Temple's bound for an excited level of H₈⁷⁺ as an eclipsed trigonal dumbbell

Nucleus 1 (charge 1) is at (0,0,1); nucleus 2 (charge 1) is at (0,0,−1); nuclei 3–5 (charge 1) are at height z = 2, 1.5 from the z axis, at azimuths 0°, 120° and 240°; nuclei 6–8 (charge 1) are at height z = −2, 1.5 from the z axis, at azimuths 0°, 120° and 240°. They are held fixed. An electron in ℝ³, at distances r₁, …, r₈ from them, has H = −½Δ − 1/r₁ − … − 1/r₈ in atomic units. We enclose the lowest level E that transforms like z under D₃h, about the centroid, from a trial function's mean ⟨H⟩ and variance σ².

Bounds are rounded outwards (lower ones down, upper ones up), and gaps come from the printed numbers. Each basis's ⟨H⟩ and Eckart's numerator are rounded up, and ρ and Eckart's denominator down.

The point group D₃h makes the sites within {1,2} and {3–8} equivalent. The distances, which the sums use unrounded, are
site | to 1 | to 2 | to 3 | to 4 | to 5 | to 6 | to 7 | to 8 | others' charge/distance, summed
1 | 0 | 2 | 1.80 | 1.80 | 1.80 | 3.35 | 3.35 | 3.35 | 3.06
3 | 1.80 | 3.35 | 0 | 2.60 | 2.60 | 4 | 4.77 | 4.77 | 2.29

All trial functions below have E's symmetry. If ρ is at most the next level of that symmetry, then ⟨(H−E)(H−ρ)⟩ ≥ 0, so E ≥ ⟨H⟩ − σ²/(ρ − ⟨H⟩) once ⟨H⟩ < ρ. Birman–Schwinger with N Sturmian shells on each of the 8 sites and a bounded tail certifies these floors under the first three such levels:
N | lowest | second | third | time
2 | −5.64 | −5.50 | −4.29 | 50 ms
4 | −3.63 | −2.93 | −2.30 | 40 ms
6 | −3.35 | −2.37 | −1.86 | 50 ms
8 | −3.32 | −2.27 | −1.79 | 0.1 s
12 | −3.31 | −2.24 | −1.77 | 1.0 s
17 | −3.304 | −2.227 | −1.767 | 9.3 s
So take ρ = −2.23.

As a first trial function u, add up
10e^(−0.2rᵢ²) + 10e^(−rᵢ²) + 4e^(−6rᵢ²) for i = 1, and its negative for i = 2;
−e^(−0.2rᵢ²) + 2e^(−rᵢ²) + 2e^(−6rᵢ²) for i = 3–5, and its negative for i = 6–8.
With T = −½Δ and V = T − H, normalized u has ⟨T⟩ = 0.92, ⟨V⟩ = 4.19, ‖Tu‖² = 2.0026, 2⟨Tu,Vu⟩ = 10.0685 and ⟨V²⟩ = 19.2107. So ⟨H⟩ is in [−3.28, −3.27] and σ² = ‖Hu‖² − ⟨H⟩² ≈ 2.0026 − 10.0685 + 19.2107 − 10.7232, from unrounded integrals, is at most 0.422, which gives E ≥ −3.28 − 0.422/1.04 ≥ −3.69.

Now give each site Gaussians with exponents 0.02×2.5ʲ, j = 0–32 for s, 0–16 for p, 0–7 for d and 2–5 for f, and keep their combinations of that symmetry; the interval integrals take 47 s. Temple uses the Ritz vector, and Lehmann's bound is Temple's maximized over the basis, which grows in j or in angular momentum, whichever gives the smaller σ². The split is the percentage of σ² within 0.08 of a site, from 0.08 to 0.8, and beyond 0.8 (uncertified).
basis | size | ⟨H⟩ | σ² ≤ | split | Temple | Lehmann | its gap/(−E)
s, j≤4 | 10 | −3.252 | 0.616 | 37/53/10 | −3.86 | −3.75 | 15%
s, j≤7 | 16 | −3.288 | 0.310 | 76/18/6 | −3.59 | −3.53 | 7.3%
s, j≤11 | 24 | −3.2894 | 0.0898 | 57/22/21 | −3.375 | −3.367 | 2.4%
s, j≤16 | 34 | −3.2894 | 0.0447 | 13/44/43 | −3.332 | −3.329 | 1.2%
sp, j≤16 | 85 | −3.30156 | 0.00611 | 83/9/8 | −3.3073 | −3.3067 | 0.16%
sp, j≤21 | 95 | −3.30156 | 0.00165 | 36/33/31 | −3.3031 | −3.3029 | 0.041%
spd, j≤21 | 127 | −3.301649 | 0.000646 | 80/9/11 | −3.30226 | −3.30222 | 0.017%
spd, j≤26 | 137 | −3.301649 | 0.000186 | 30/33/37 | −3.30183 | −3.30181 | 0.0049%
spdf, j≤26 | 161 | −3.3016574 | 7.14×10⁻⁵ | 75/13/12 | −3.301725 | −3.301719 | 0.0019%
spdf, j≤32 | 173 | −3.3016574 | 2.27×10⁻⁵ | 22/40/38 | −3.301679 | −3.301674 | 0.00050%
In the last row Temple's bound is 2.27×10⁻⁵/1.07 ≈ 2.1×10⁻⁵ under ⟨H⟩, and beats the Sturmian floor −3.304.

Raising the top exponent from 46566 to 4.5×10⁶ divides σ² by 3.7 and lifts Temple's bound by 0.0042, while the unrounded ⟨H⟩ moves by 4×10⁻⁹. A missing cusp costs variance in proportion to (charge × ψ)² at the site. The best ψ has |ψ| = 0.45 at {1,2} and |ψ| = 0.18 at {3–8}, which, counting every site, predicts shares of 68% and 32%; within 0.08 of the sites, the row sp, j≤16 has 67% and 33%.

Leaving out some of the 173 functions moves the two unrounded bounds as follows:
left out | ⟨H⟩ rises by | Lehmann falls by
j>11 | 3.8×10⁻⁶ | 0.038
exponents up to 0.05 | <10⁻⁸ | 6.1×10⁻⁸
p | 0.00073 | 0.0066
d | 3.8×10⁻⁵ | 0.00044
f | 8.4×10⁻⁶ | 8.7×10⁻⁵
those on {1,2} | 0.033 | 0.017
those on {3–8} | 0.022 | 0.025

The second level's floor from N = 2, −5.50, is under E itself and can't serve as ρ. With ρ = −2.93 from N = 4, Temple's last gap would be 6.1×10⁻⁵ in place of 2.1×10⁻⁵. Lehmann's method with two levels under ρ = −1.77 gives E ≥ −3.301669. Its floor for the second level of this symmetry, with the second Ritz value, puts that level in [−2.223442, −2.223385], which is [1.078215, 1.078284] above E. By Eckart's inequality, at most (⟨H⟩ − E)/(ρ − E) ≤ 1.2×10⁻⁵/1.07 ≤ 1.2×10⁻⁵ of the last Ritz vector's squared norm lies outside the true state. Altogether −3.301669 ≤ E ≤ −3.3016574.